A sum of squares for the cluster model in a field on a graph of five sites and seven bonds

Each site has a spin ½ with Pauli matrices X, Y, Z, and a string is a product of these. Enclose the lowest eigenvalue E₀ of
  (a) H = −X₁Z₂Z₃ − Z₁X₂Z₃Z₄Z₅ − Z₁Z₂X₃Z₄Z₅ − Z₂Z₃X₄ − Z₂Z₃X₅ − 2X₁ − X₂ − X₃ − 2X₄ − 2X₅
  (b) H = −4X₁Z₂Z₃ − 2Z₁X₂Z₃Z₄Z₅ − 2Z₁Z₂X₃Z₄Z₅ − 4Z₂Z₃X₄ − 4Z₂Z₃X₅ − X₁ − 3X₂ − 3X₃ − X₄ − X₅
  (c) H = −X₁Z₂Z₃ − 2Z₁X₂Z₃Z₄Z₅ − 2Z₁Z₂X₃Z₄Z₅ − Z₂Z₃X₄ − Z₂Z₃X₅ − 2X₁ − X₂ − X₃ − 2X₄ − 2X₅

Bounds are rounded outwards (lower ones down, upper ones up). Unless stated otherwise, percentages come from the rounded numbers as printed.

(a) Giving each term its own lowest eigenvalue, E₀ ≥ −13. The aim is to write the energy as a constant plus squares A†A, whose means cannot be negative. H is unchanged by the site permutations (1 4 5), (1 4) and (2 3). Average the ground state over the group that these generate, and write ≃ between operators that then have equal means. Then H ≃ −3X₁Z₂Z₃ − 2Z₁Z₂X₃Z₄Z₅ − 6X₁ − 2X₂. In A†A, two strings with real coefficients leave a cross term only if they commute, and a relative factor i reverses that. Take
  A₁ = 3 − 3Z₂Z₃X₄ − X₂ + iZ₂Y₃X₄
    A₁†A₁ = 20 − 18Z₂Z₃X₄ − 6X₂ − 6X₃ − 2Y₂Y₃X₄ ≃ 20 − 18X₁Z₂Z₃ − 12X₂ − 2X₁Y₂Y₃
  A₂ = 3 − Z₁Z₂X₃Z₄Z₅ − 3X₅ − iZ₁X₂Z₃Z₄Y₅
    A₂†A₂ = 20 − 6Z₁Z₂X₃Z₄Z₅ − 18X₅ + 2Y₂Y₃X₅ − 6Z₁X₂Z₃Z₄Z₅ ≃ 20 − 12Z₁Z₂X₃Z₄Z₅ − 18X₁ + 2X₁Y₂Y₃
Let W = A₁†A₁ + A₂†A₂, and compare it with the energy term by term:
operator | coefficient in W | in 6H
X₁Z₂Z₃ | −18 | −18
Z₁Z₂X₃Z₄Z₅ | −12 | −12
X₁ | −18 | −36
X₂ | −12 | −12
X₁Y₂Y₃ | −2 + 2 = 0 | 0
1 | 20 + 20 = 40 | 0
So 6H ≃ W − 40 − 18X₁. As ⟨W⟩ ≥ 0 and no string's mean exceeds 1 in size, E₀ ≥ (−40 − 18)/6 = −29/3 ≥ −9.6667.

For an upper bound, take these blocks side by side (unnormalized, with Z = 1 on ↑):
  |↑↑⟩ + |↑↓⟩ + |↓↑⟩ + |↓↓⟩ on sites 1 and 5, with ⟨X₁⟩ = ⟨X₅⟩ = 1, ⟨Z₁Z₅⟩ = 0
  3|↑↑⟩ + |↑↓⟩ + |↓↑⟩ + 3|↓↓⟩ on sites 2 and 3, with ⟨X₂⟩ = ⟨X₃⟩ = 3/5, ⟨X₂Z₃⟩ = ⟨Z₂X₃⟩ = 0, ⟨Z₂Z₃⟩ = 4/5
  |↑⟩ + |↓⟩ on site 4, with ⟨X₄⟩ = 1, ⟨Z₄⟩ = 0
A term's mean is the product of its parts' means in the blocks. This gives ⟨H⟩ = −4/5 − 4/5 − 4/5 − 2 − 3/5 − 3/5 − 2 − 2 = −48/5 = −9.6.

Hence −9.6667 ≤ E₀ ≤ −9.6, a gap of 0.69% of the trial energy's depth below the spectrum's mean (at 0). Numerically (uncertified) E₀ ≈ −9.6241, so the lower bound has 64% of the slack. Of the unrounded lower bound's slack in the ground state, in shares rounded to add up, the squares in turn hold 22%, 64%, and the leftover terms 14%.

(b) Term by term, E₀ ≥ −25. Average as before. Then H ≃ −12X₁Z₂Z₃ − 4Z₁Z₂X₃Z₄Z₅ − 3X₁ − 6X₂. Take
  A₁ = 4 − 3Z₁X₂Z₃Z₄Z₅ − 3X₄ − iZ₁Z₂X₃Y₄Z₅
    A₁†A₁ = 35 − 24Z₁X₂Z₃Z₄Z₅ − 24X₄ + 6Y₂Y₃X₄ − 6Z₁Z₂X₃Z₄Z₅ ≃ 35 − 30Z₁Z₂X₃Z₄Z₅ − 24X₁ + 6X₁Y₂Y₃
  A₂ = 4 − 4Z₂Z₃X₅ − X₃ + iY₂Z₃X₅
    A₂†A₂ = 34 − 32Z₂Z₃X₅ − 8X₃ − 8X₂ − 2Y₂Y₃X₅ ≃ 34 − 32X₁Z₂Z₃ − 16X₂ − 2X₁Y₂Y₃
Let W = A₁†A₁ + 3A₂†A₂:
operator | in W | in 8H
X₁Z₂Z₃ | 3·(−32) = −96 | −96
Z₁Z₂X₃Z₄Z₅ | −30 | −32
X₁ | −24 | −24
X₂ | 3·(−16) = −48 | −48
X₁Y₂Y₃ | 6 + 3·(−2) = 0 | 0
1 | 35 + 3·34 = 137 | 0
So 8H ≃ W − 137 − 2Z₁Z₂X₃Z₄Z₅. Thus E₀ ≥ (−137 − 2)/8 = −139/8 = −17.375.

For an upper bound, start from the state with X₁Z₂Z₃ = Z₂Z₃X₄ = Z₂Z₃X₅ = Z₁Z₂X₃Z₄Z₅ = Z₁X₂Z₃Z₄Z₅ = 1. With c = cos θ and s = sin θ, U = exp(iθG/2) has U†PU = cP + i·sPG if P anticommutes with G. Apply U for
  G = Z₁Z₂X₃Y₄Z₅, c₁ = 4/5, s₁ = −3/5
Only products of the fixed strings have nonzero means in the starting state, so ⟨X₁Z₂Z₃⟩ = ⟨Z₂Z₃X₄⟩ = ⟨Z₂Z₃X₅⟩ = 1, ⟨Z₁X₂Z₃Z₄Z₅⟩ = ⟨Z₁Z₂X₃Z₄Z₅⟩ = c₁ = 4/5, ⟨X₁⟩ = ⟨X₄⟩ = ⟨X₅⟩ = −s₁ = 3/5, ⟨X₂⟩ = ⟨X₃⟩ = 0. This gives ⟨H⟩ = −4 − 2·(4/5) − 2·(4/5) − 4 − 4 − 3/5 − 3/5 − 3/5 = −17.

Hence −17.375 ≤ E₀ ≤ −17, a gap of 2.2% of the trial energy's depth below the spectrum's mean (at 0). Numerically E₀ ≈ −17.2446, so the upper bound has 65% of the slack. The squares hold 53%, 18%, and the leftover terms 29%.

(c) Term by term, E₀ ≥ −15. Average as before. Then H ≃ −3X₁Z₂Z₃ − 4Z₁Z₂X₃Z₄Z₅ − 6X₁ − 2X₂. Take
  A₁ = 4 − 3Z₂Z₃X₅ − 6X₅ + iY₂Z₃X₅ + iZ₂Y₃X₅ + 5X₁X₅ − 3iZ₁Z₂X₃Z₄Y₅ − iZ₁X₂Z₃Z₄Y₅
    A₁†A₁ = 98 − 24Z₂Z₃X₅ − 48X₅ + 40X₁X₅ + 36Z₂Z₃ − 6X₂ − 6X₃ − 30X₁Z₂Z₃ − 60X₁ − 36Z₁Z₂X₃Z₄Z₅ − 12Z₁X₂Z₃Z₄Z₅ + 2X₂X₃ − 2Z₁Z₂Z₄Z₅ − 6Z₁Z₃Z₄Z₅ + 6Y₂Y₃ ≃ 98 − 54X₁Z₂Z₃ − 108X₁ + 40X₁X₄ + 36Z₂Z₃ − 12X₂ − 48Z₁Z₂X₃Z₄Z₅ + 2X₂X₃ − 8Z₁Z₂Z₄Z₅ + 6Y₂Y₃
  A₂ = 3Z₂ − 3Z₃ − iY₂ + iY₃ + Z₁X₂Z₄Z₅ − Z₁X₃Z₄Z₅
    A₂†A₂ = 22 − 18Z₂Z₃ − 6X₂ − 6Z₁Z₂X₃Z₄Z₅ − 6X₃ − 6Z₁X₂Z₃Z₄Z₅ − 2Y₂Y₃ + 2Z₁Z₂Z₄Z₅ + 2Z₁Z₃Z₄Z₅ − 2X₂X₃ ≃ 22 − 18Z₂Z₃ − 12X₂ − 12Z₁Z₂X₃Z₄Z₅ − 2Y₂Y₃ + 4Z₁Z₂Z₄Z₅ − 2X₂X₃
Let W = A₁†A₁ + 2A₂†A₂:
operator | in W | in 18H
X₁Z₂Z₃ | −54 | −54
Z₁Z₂X₃Z₄Z₅ | −48 + 2·(−12) = −72 | −72
X₁ | −108 | −108
X₂ | −12 + 2·(−12) = −36 | −36
X₁X₄ | 40 | 0
Z₂Z₃ | 36 + 2·(−18) = 0 | 0
X₂X₃ | 2 + 2·(−2) = −2 | 0
Z₁Z₂Z₄Z₅ | −8 + 2·4 = 0 | 0
Y₂Y₃ | 6 + 2·(−2) = 2 | 0
1 | 98 + 2·22 = 142 | 0
So 18H ≃ W − 142 − 40X₁X₄ + 2X₂X₃ − 2Y₂Y₃. Thus E₀ ≥ (−142 − 40 − 2 − 2)/18 = −31/3 ≥ −10.3334.

For an upper bound, start from the state with X₁Z₂Z₃ = Z₂Z₃X₄ = Z₂Z₃X₅ = Z₁Z₂X₃Z₄Z₅ = Z₁X₂Z₃Z₄Z₅ = 1. Apply U for
  G = Z₁Z₂X₃Y₄Z₅, c₁ = 3/5, s₁ = −4/5
Then ⟨X₁Z₂Z₃⟩ = ⟨Z₂Z₃X₄⟩ = ⟨Z₂Z₃X₅⟩ = 1, ⟨Z₁X₂Z₃Z₄Z₅⟩ = ⟨Z₁Z₂X₃Z₄Z₅⟩ = c₁ = 3/5, ⟨X₁⟩ = ⟨X₄⟩ = ⟨X₅⟩ = −s₁ = 4/5, ⟨X₂⟩ = ⟨X₃⟩ = 0. This gives ⟨H⟩ = −1 − 2·(3/5) − 2·(3/5) − 1 − 1 − 2·(4/5) − 2·(4/5) − 2·(4/5) = −51/5 = −10.2.

Hence −10.3334 ≤ E₀ ≤ −10.2, a gap of 1.3% of the trial energy's depth below the spectrum's mean (at 0). Numerically E₀ ≈ −10.2288, so the lower bound has 78% of the slack. The squares hold 76%, 5%, and the leftover terms 19%.